Two-electron density-matrix bounds for formaldehyde oxide (H₂COO), (10e, 10o)

The model geometry is planar Cs, with these bond lengths in Å: C–O1 1.26; O1–O2 1.30; C–H1 1.09; C–H2 1.08. Angles: O2–O1–C 121°, H1–C–O1 119°, H2–C–O1 116°. Dihedral: H1–C–O1–O2 0°. H is the Coulomb Hamiltonian of 10 electrons in the 10 natural orbitals of a ¹A′ CASSCF/cc-pVDZ solution, with 7 inner orbitals (6 a′, 1 a″) kept full. This finite model is defined by its integrals in double precision, and its lower bounds say nothing about the continuum.

Orbitals (Cs labels; main atomic weights):
1 (a′): σ(C–O, C–H); C 2s 49%, H2 1s 17%, H1 1s 16%
2 (a′): σ(C–H); C 2p 56%, H2 1s 23%
3 (a′): σ(C–O1); O1 2p 49%, C 2p 31%
4 (a′): σ(O1–O2); O1 2p 49%, O2 2p 38%
5 (a″): π(C–O1); O1 2p 60%, C 2p 37%
6 (a″): π*(C–O1); C 2p 58%, O1 2p 30%
7 (a′): σ*(O1–O2); O2 2p 47%, O1 2p 17%
8 (a′): σ*(C–O1); C 2s 31%, O1 2p 26%, C 2p 18%
9 (a′): σ*(C–H); C 2p 28%, H1 1s 24%, H2 1s 23%
10 (a′): σ*(C–H); C 2p 38%, H2 1s 30%

The determinant Φ with occupations |2222200000⟩ lies at −188.5586 hartree. E is H's lowest singlet eigenvalue, in millihartree (mEh) from there, and −E will be called the correlation energy. How closely does each positivity condition bound E, and what does it forbid?

Energy bounds are rounded outwards (lower ones down, upper ones up). The gaps and percentages that follow come from the printed numbers, and are rounded down where marked ≥.

⟨H⟩ is linear in the one- and two-electron density matrices (the moments), so its minimum under conditions that every state obeys is a lower bound, here certified in interval arithmetic. The minimizing moments are called the optimum. With annihilators a, occupations n = a†a and their total N, ⟨B†B⟩ ≥ 0 for any linear combination B of monomials aa (D), a†a† (Q) or a†a (G). For aaa (T1) or a†aa (T2), the three-electron terms cancel in ⟨B†B + BB†⟩ ≥ 0. The moments are spin-invariant, and obey the sum rules ⟨X(N − 10)⟩ = ⟨XS_z⟩ = 0 for X = 1 or a†a. So the 10 electrons form 15 singlet and 30 triplet pairs, as do the 10 holes. The 1,526 distinct moments fill blocks of these sizes.
operators | A′ | A″
D, Q, spin 0 | 39 | 16
D, Q, spin 1 | 29 | 16
G, spin 0 | 68 | 32
G, spin 1 | 68 | 32
T1, spin 1/2 | 200 | 130
T1, spin 3/2 | 64 | 56
T2, spin 1/2 | 608 | 392
T2, spin 3/2 | 264 | 186

H couples Φ by V = 186 mEh to a function with occupations |2222020000⟩ that lies Δ = 870 above it, so those two alone reach about Δ/2 − √(V² + Δ²/4) = −38. Full CI (9,996 ¹A′ functions) gives a state Ψ with the leading weights |2222200000⟩ 0.918, |2222020000⟩ 0.025, |2220202000⟩ 0.0072, |2212110100⟩ 0.0054, |2022200002⟩ 0.0032, |1122200011⟩ 0.0032 and occupations 1.983, 1.979, 1.974, 1.968, 1.928, 0.073, 0.032, 0.027, 0.019, 0.018. Ψ proves E ≤ −163.892 and is numerically exact, so a lower bound's gap to that is its own slack. Among cheaper upper bounds, CISD (207 functions) gives −152.8, CISDT (1,091 functions) gives −153.6 and CISDTQ (3,425 functions) gives −163.55.

In the ladder, Pauli caps each spin orbital at one electron. An eigenvalue is the least value of a condition's mean square over B with coefficients of norm 1, and the last column has those below −10⁻⁵ of the next two conditions, at each optimum.
conditions | E ≥ | gap | gap over −E | seconds | eigenvalues
D | −8761 | 8597.108 | 5246% | 1.0 | Q −4.0, G −20
D+Pauli | −6535 | 6371.108 | 3887% | 1.1 | Q −1.0, G −7.2
DQ | −1921 | 1757.108 | 1072% | 1.1 | G −3.9, T1 −0.50
DG | −194.5 | 30.608 | 19% | 1.6 | Q −0.044, T1 −0.042
DQG | −187.9 | 24.008 | 15% | 1.7 | T1 −0.0090, T2 −0.014
DQG+T1 | −171.48 | 7.588 | 4.6% | 3.9 | T2 −0.0037
DQG+T2 | −164.635 | 0.743 | 0.45% | 36 | –
DQG+T1+T2 | −164.635 | 0.743 | 0.45% | 40 | –

D alone lets orbital 1 [σ(C–O, C–H)] hold 4.18 electrons, and Pauli closes 26% of the D gap.

The D+Pauli optimum violates Q, for example on orbital 2 [σ(C–H)]. For B = a†₂↑a†₂↓, B†B = (1−n₂↑)(1−n₂↓) = 1 − n₂↑ − n₂↓ + n₂↑n₂↓ has the mean 0.006 in Ψ, but −0.781 in that optimum. In all, Q closes 72% of the D+Pauli gap. Imposing this inequality alone gives E ≥ −6380, or 3.4% of the gain from Q.

The DQ optimum violates G, for example on orbitals 5 [π(C–O1)] and 6 [π*(C–O1)]. For B = a†₅↑a₆↑, B†B = (1−n₅↑)n₆↑ = n₆↑ − n₅↑n₆↑ has the mean 0.034 in Ψ, but −1.468 in that optimum. In all, G closes 99% of the DQ gap. Imposing this inequality alone gives E ≥ −1906, or 0.9% of the gain from G. All of G on these 2 orbitals gives E ≥ −1902, or 1.1% of that gain.

The DG optimum violates Q, for example on orbitals 2 [σ(C–H)], 5 [π(C–O1)] and 6 [π*(C–O1)]. Take B₁ = a†₆↑a†₆↓, B₂ = a†₅↑a†₅↓ and B₃ = a†₂↑a†₂↓.
rounded mean of | Ψ | DG
B₁†B₁ = (1−n₆↑)(1−n₆↓) = 1 − n₆↑ − n₆↓ + n₆↑n₆↓ | 0.955 | 0.952
B₂†B₂ = (1−n₅↑)(1−n₅↓) = 1 − n₅↑ − n₅↓ + n₅↑n₅↓ | 0.027 | 0.032
B₃†B₃ = (1−n₂↑)(1−n₂↓) = 1 − n₂↑ − n₂↓ + n₂↑n₂↓ | 0.006 | 0.006
B₁†B₂ = a₆↓a₆↑a†₅↑a†₅↓ = a†₅↑a†₅↓a₆↓a₆↑ | −0.160 | −0.170
B₁†B₃ = a₆↓a₆↑a†₂↑a†₂↓ = a†₂↑a†₂↓a₆↓a₆↑ | −0.005 | −0.037
B₂†B₃ = a₅↓a₅↑a†₂↑a†₂↓ = a†₂↑a†₂↓a₅↓a₅↑ | 0.001 | −0.013
For B = B₁ + 4B₂ + 4B₃, the last column gives ⟨B†B⟩ = 0.952 + 16×0.032 + 16×0.006 − 8×0.170 − 8×0.037 − 32×0.013 = −0.512, against 0.195 in Ψ. In all, Q closes 22% of the DG gap. Imposing this 3×3 block alone gains next to nothing. All of Q on these 3 orbitals gains next to nothing.

The DQG optimum violates T1, for example on orbitals 1 [σ(C–O, C–H)], 5 [π(C–O1)] and 6 [π*(C–O1)]. Take B₁ = a₆↑a₁↓a₁↑ and B₂ = a₆↑a₅↓a₅↑ (braces are anticommutators).
rounded mean of | Ψ | DQG
{B₁†, B₁} = n₁↑n₁↓n₆↑ + (1−n₁↑)(1−n₁↓)(1−n₆↑) = 1 − n₁↑ − n₁↓ − n₆↑ + n₁↑n₁↓ + n₁↑n₆↑ + n₁↓n₆↑ | 0.0365 | 0.0348
{B₂†, B₂} = n₅↑n₅↓n₆↑ + (1−n₅↑)(1−n₅↓)(1−n₆↑) | 0.0010 | −0.0005
{B₁†, B₂} = [n₆↑ + (1−n₆↑)]a†₁↑a†₁↓a₅↓a₅↑ = a†₁↑a†₁↓a₅↓a₅↑ | 0.0038 | 0.0094
The last column's −0.0005 for B₂ is already impossible, and the cross term makes it worse. For B = B₁ − 3B₂, ⟨B†B + BB†⟩ = 0.0348 − 9×0.0005 − 6×0.0094 = −0.0261, against 0.0227 in Ψ. In all, T1 closes 68% of the DQG gap. Imposing this 2×2 block alone gains next to nothing. All of T1 on these 3 orbitals gives E ≥ −187.6, or 1.8% of the gain from T1.

The DQG optimum violates T2, for example on orbitals 1 [σ(C–O, C–H)], 5 [π(C–O1)] and 9 [σ*(C–H)]. Take B₁ = a†₁↓a₉↓a₅↑ and B₂ = a†₅↓a₉↓a₁↑.
rounded mean of | Ψ | DQG
{B₁†, B₁} = (1−n₁↓)n₅↑n₉↓ + n₁↓(1−n₅↑)(1−n₉↓) = n₁↓ − n₁↓n₅↑ − n₁↓n₉↓ + n₅↑n₉↓ | 0.0371 | 0.0388
{B₂†, B₂} = n₁↑(1−n₅↓)n₉↓ + (1−n₁↑)n₅↓(1−n₉↓) | 0.0046 | −0.0008
{B₁†, B₂} = −[n₉↓ + (1−n₉↓)]a†₅↑a†₅↓a₁↓a₁↑ = −a†₅↑a†₅↓a₁↓a₁↑ | −0.0038 | −0.0094
The last column's −0.0008 for B₂ is already impossible, and the cross term makes it worse. For B = B₁ + 3B₂, ⟨B†B + BB†⟩ = 0.0388 − 9×0.0008 − 6×0.0094 = −0.0248, against 0.0557 in Ψ. In all, T2 closes 97% of the DQG gap. Imposing this 2×2 block alone gains next to nothing. All of T2 on these 3 orbitals gives E ≥ −187.7, or 0.9% of the gain from T2.

T2 closes 90% of the DQG+T1 gap. Its eigenvalue −0.0037 at that optimum belongs to B = 0.39 n₇↑a₄↑ + 0.33 n₇↓a₄↑ − 0.31 n₄↓a₄↑ − 0.25 a†₆↑a₇↑a₅↑ − 0.18 a†₈↑a₇↑a₄↑ + …

The optima's moments, here and above, are uncertified. In this selection, n with no arrow counts both spins, and S is an orbital's spin.
rounded mean of | Ψ | DQG+T1+T2 | DQG+T1 | DQG | DQ
n₁ | 1.983 | 1.983 | 1.982 | 1.974 | 1.000
n₂ | 1.979 | 1.979 | 1.975 | 1.975 | 1.000
n₃ | 1.974 | 1.973 | 1.971 | 1.970 | 1.000
n₄ | 1.968 | 1.967 | 1.964 | 1.964 | 1.000
n₅ | 1.928 | 1.927 | 1.924 | 1.916 | 1.000
n₆ | 0.073 | 0.074 | 0.079 | 0.086 | 1.000
n₇ | 0.032 | 0.032 | 0.034 | 0.035 | 1.000
n₈ | 0.027 | 0.027 | 0.029 | 0.031 | 1.000
n₉ | 0.019 | 0.019 | 0.021 | 0.026 | 1.000
n₁₀ | 0.018 | 0.018 | 0.019 | 0.024 | 1.000
a†₆↑a†₆↓a₅↓a₅↑ | −0.160 | −0.160 | −0.161 | −0.165 | −0.208
a†₇↑a†₇↓a₄↓a₄↑ | −0.087 | −0.088 | −0.089 | −0.096 | −0.003
a†₁₀↑a†₁₀↓a₂↓a₂↑ | −0.059 | −0.059 | −0.063 | −0.067 | −0.146
S₅·S₆ | −0.009 | −0.009 | −0.009 | −0.009 | 1.475
S₃·S₈ | −0.004 | −0.004 | −0.005 | −0.005 | 0.226

So −164.635 ≤ E ≤ −163.892. CISD provably holds at least 152.8/187.9 ≥ 81.3% of the correlation energy by DQG, and 152.8/164.635 ≥ 92.8% by DQG+T1+T2.